Exactly solvable pieces for the mixed-spin (1, 5/2) Heisenberg model on the pendant-spin lonsdaleite lattice, J = (−1/2, 1/2, 1)

Spins 1 (A sites) and 5/2 (B sites) sit on the infinite lonsdaleite lattice with one extra site hanging from every site. Its 3D cell has eight sites (A1 to A4, B1 to B4), and A2(−1,0,0) is A2 shifted by (−1,0,0) cells. Each cell's twelve bonds form three symmetry classes:
class 1, J₁ = −1/2: A1–A2, A1–A2(−1,0,0), A1–A2(0,1,0), A3–A4, A3–A4(−1,0,0), A3–A4(0,1,0) (making sheets)
class 2, J₂ = 1/2: A1–A3, A2–A4(0,0,−1) (making dimers)
class 3, J₃ = 1: A1–B1, A2–B3, A3–B4, A4–B2 (to the pendant sites, making dimers)
H = Σ J Sᵢ·Sⱼ counts each bond once, with ħ = 1. Bound the ground-state energy per site, e.

Decimal bounds are rounded outwards (lower ones down, upper ones up). Gaps and percentages come from the printed numbers.

Let cₖ be the mean of ⟨S·S⟩ over class k. The classes have 3/4, 1/4 and 1/2 bonds per site, so e = −(3/8)c₁ + (1/8)c₂ + (1/2)c₃. An operator inequality on a small piece, averaged over its symmetry copies, constrains c₁, c₂ and c₃ in any state. Minimizing e under such constraints gives a lower bound. A piece's sites are numbered as listed, and a sum of spins shares its letter with its quantum number.

Single bonds allow −2 ≤ c₁, c₂ ≤ 1 for spins 1 and 1 and −7/2 ≤ c₃ ≤ 5/2 for spins 1 and 5/2, so e ≥ −19/8, with the optimum c = (1, −2, −7/2).

Stars.
(a) On the two-arm star {A1, A3, B1}, K = S₂+S₃ and T = S₁+K give S₁·K = (1/2)T(T+1) − (1/2)K(K+1) − 1, with minimum −9/2 at (K, T) = (7/2, 5/2) (next −7/2 at (5/2, 3/2), then −5/2 at (3/2, 1/2)). Its bonds 1–2 (class 2) and 1–3 (class 3) give c₂ + c₃ ≥ −9/2, which the last optimum's −11/2 violates.
By c₁ ≤ 1, c₃ ≥ −7/2 and (a), e = (3/8)(−c₁) + (3/8)c₃ + (1/8)(c₂ + c₃) ≥ −3/8 − 21/16 − 9/16 = −9/4, now at c = (1, −1, −7/2).

Trial states give upper bounds.
Put A3, A4, B1 and B3 down and A1, A2, B2 and B4 up in every cell. Then 0 of 6, 2 of 2 and 4 of 4 bonds are antiparallel, so c = (1, −1, −5/2) and e ≤ −7/4 = −1.75.
On each antiparallel bond of class 3, with i up and j down, now apply exp(−2iθ SˣᵢSʸⱼ), and write s = sin θ, u = cos θ. These gates commute, and a partner of spin S shortens a site's mean spin by u^(2S). Summing 2S over a site's partners gives m = 5 (A1, A2, A3, A4) and 2 (B1, B2, B3, B4). With g = uᵐ⁻¹, a gated bond's ⟨S·S⟩ is multiplied by gᵢgⱼ + s(gᵢ + gⱼ), and any other's by u^(2S) for each partner that its ends don't share:
  c₁ = u¹⁰
  c₂ = −u¹⁰
  c₃ = −(5/2)u⁵ − (5/2)su − (5/2)su⁴
At s = 0.21, c ≈ (0.7981, −0.7981, −3.2264) and e ≤ −2.0122.
Or isolate the bonds {A1, B1}, {A2, B3}, {A3, B4} and {A4, B2}, repeated in every cell. Rotation-averaged ground states make all other bonds vanish. So e ≤ (−4 × 7/2)/8 = −7/4 = −1.75.

Each row keeps the pieces above it, except in the last column. Gaps run from the exact fractions above to the −2.0122 of the gated state, relative to its magnitude.
pieces added | inequalities kept for these pieces (the strongest for each left side) | e ≥ | gap | e ≥ from these and single bonds
single bonds | 6 | −2.3750 | 18% | −2.3750
stars | 11 | −2.2500 | 12% | −2.2500
Of the inequalities kept in all rows together, ten aren't printed above, as no bound in the table needs them.

So −2.2500 ≤ e ≤ −2.0122. The gated state leaves slack 0.2019 in c₁ ≤ 1, 0.2736 in c₃ ≥ −7/2 and 0.4755 in (a). Multiplied by 3/8, 3/8 and 1/8, that is 32%, 43% and 25% of the gap of 0.2378. With e ≤ −2.0122, the inequalities above force c₁ ≥ 0.365; −1.635 ≤ c₂ ≤ 0.903; c₃ ≤ −2.865. Separable pairs have c₃ ≥ −5/2, so there are entangled bonds in class 3.